IMS localization for one electron and a row of nuclei

(a) One electron has H = −∇² − Σ2Zᵢ/rᵢ in Rydberg units, with fixed charges Z = (2, 2, 1, 2) on a line at x = (0, 6, 21/2, 27/2). Enclose its lowest energy E₀, without the nuclei's repulsion.
(b) As in (a), with x = (0, 20, 35, 45).
(c) As in (a), with x = (0, 32, 56, 72).

Bounds are rounded outwards (lower ones down, upper ones up), and each ramp's cost is rounded up. Percentage gaps come from the rounded numbers as printed.

(a) Sharing the kinetic energy in proportion to the charges gives the united atom's energy. The united atom gives E₀ ≥ −(2 + 2 + 1 + 2)² = −49. To use the distances, write H = ΣJHJ − Σ|∇J|² for cut-offs J on overlapping slabs, with ΣJ² = 1. A cosine ramp of width w costs π²/(4w²) < 5/(2w²), and a slab pays for its narrower ramp. With the kinetic energy a slab's own nucleus gives at least −Z², and each other one at least −2Z over its distance from the slab.

With the ramps on [13/4, 19/4], [8, 19/2] and [45/4, 25/2], the slabs give
  around x = 0: −4 − 16/5 − 8/23 − 16/35 − 10/9 = −66046/7245 > −9.12
  around x = 6: −4 − 16/13 − 2 − 1 − 10/9 = −1093/117 > −9.35
  around x = 21/2: −1 − 1/2 − 2 − 4 − 8/5 = −91/10 = −9.1
  around x = 27/2: −4 − 16/45 − 16/21 − 8/3 − 8/5 = −2956/315 > −9.39
and E₀ is at least the least of these.

The 1s state of charge Z has ⟨1/r⟩ = 1/R − (1/R + Z)e^(−2ZR) about a point at distance R. The 1s state at x = 6 gives E₀ ≤ −4 − 2/3 + 26e^(−24)/3 − 4/9 + 40e^(−18)/9 − 8/15 + 128e^(−30)/15 < −5.64.

So −9.39 ≤ E₀ ≤ −5.64, a gap of 66% of the upper bound's size.

(b) The united atom gives E₀ ≥ −(2 + 2 + 1 + 2)² = −49.

With the ramps on [10, 14], [23, 27] and [40, 43], the slabs give
  around x = 0: −4 − 2/3 − 2/21 − 4/31 − 5/32 > −5.05
  around x = 20: −4 − 2/5 − 1/4 − 2/9 − 5/32 = −7241/1440 > −5.03
  around x = 35: −1 − 4/23 − 4/3 − 2 − 5/18 = −1981/414 > −4.79
  around x = 45: −4 − 1/10 − 1/5 − 2/5 − 5/18 = −224/45 > −4.98
and E₀ is at least the least of these.

The 1s state at x = 20 gives E₀ ≤ −4 − 1/5 + 41e^(−80)/5 − 2/15 + 62e^(−60)/15 − 4/25 + 204e^(−100)/25 < −4.49.

So −5.05 ≤ E₀ ≤ −4.49, a gap of 12% of the upper bound's size.

(c) The united atom gives E₀ ≥ −(2 + 2 + 1 + 2)² = −49.

With the ramps on [15, 21], [34, 40] and [64, 69], the slabs give
  around x = 0: −4 − 4/11 − 2/35 − 4/51 − 5/72 > −4.569
  around x = 32: −4 − 4/15 − 1/8 − 1/8 − 5/72 = −1651/360 > −4.587
  around x = 56: −1 − 2/17 − 2 − 4/3 − 1/10 = −2321/510 > −4.551
  around x = 72: −4 − 1/16 − 1/8 − 1/4 − 1/10 = −363/80 > −4.538
and E₀ is at least the least of these.

The 1s state at x = 32 gives E₀ ≤ −4 − 1/8 + 65e^(−128)/8 − 1/12 + 49e^(−96)/12 − 1/10 + 81e^(−160)/10 < −4.308.

So −4.587 ≤ E₀ ≤ −4.308, a gap of 6.5% of the upper bound's size.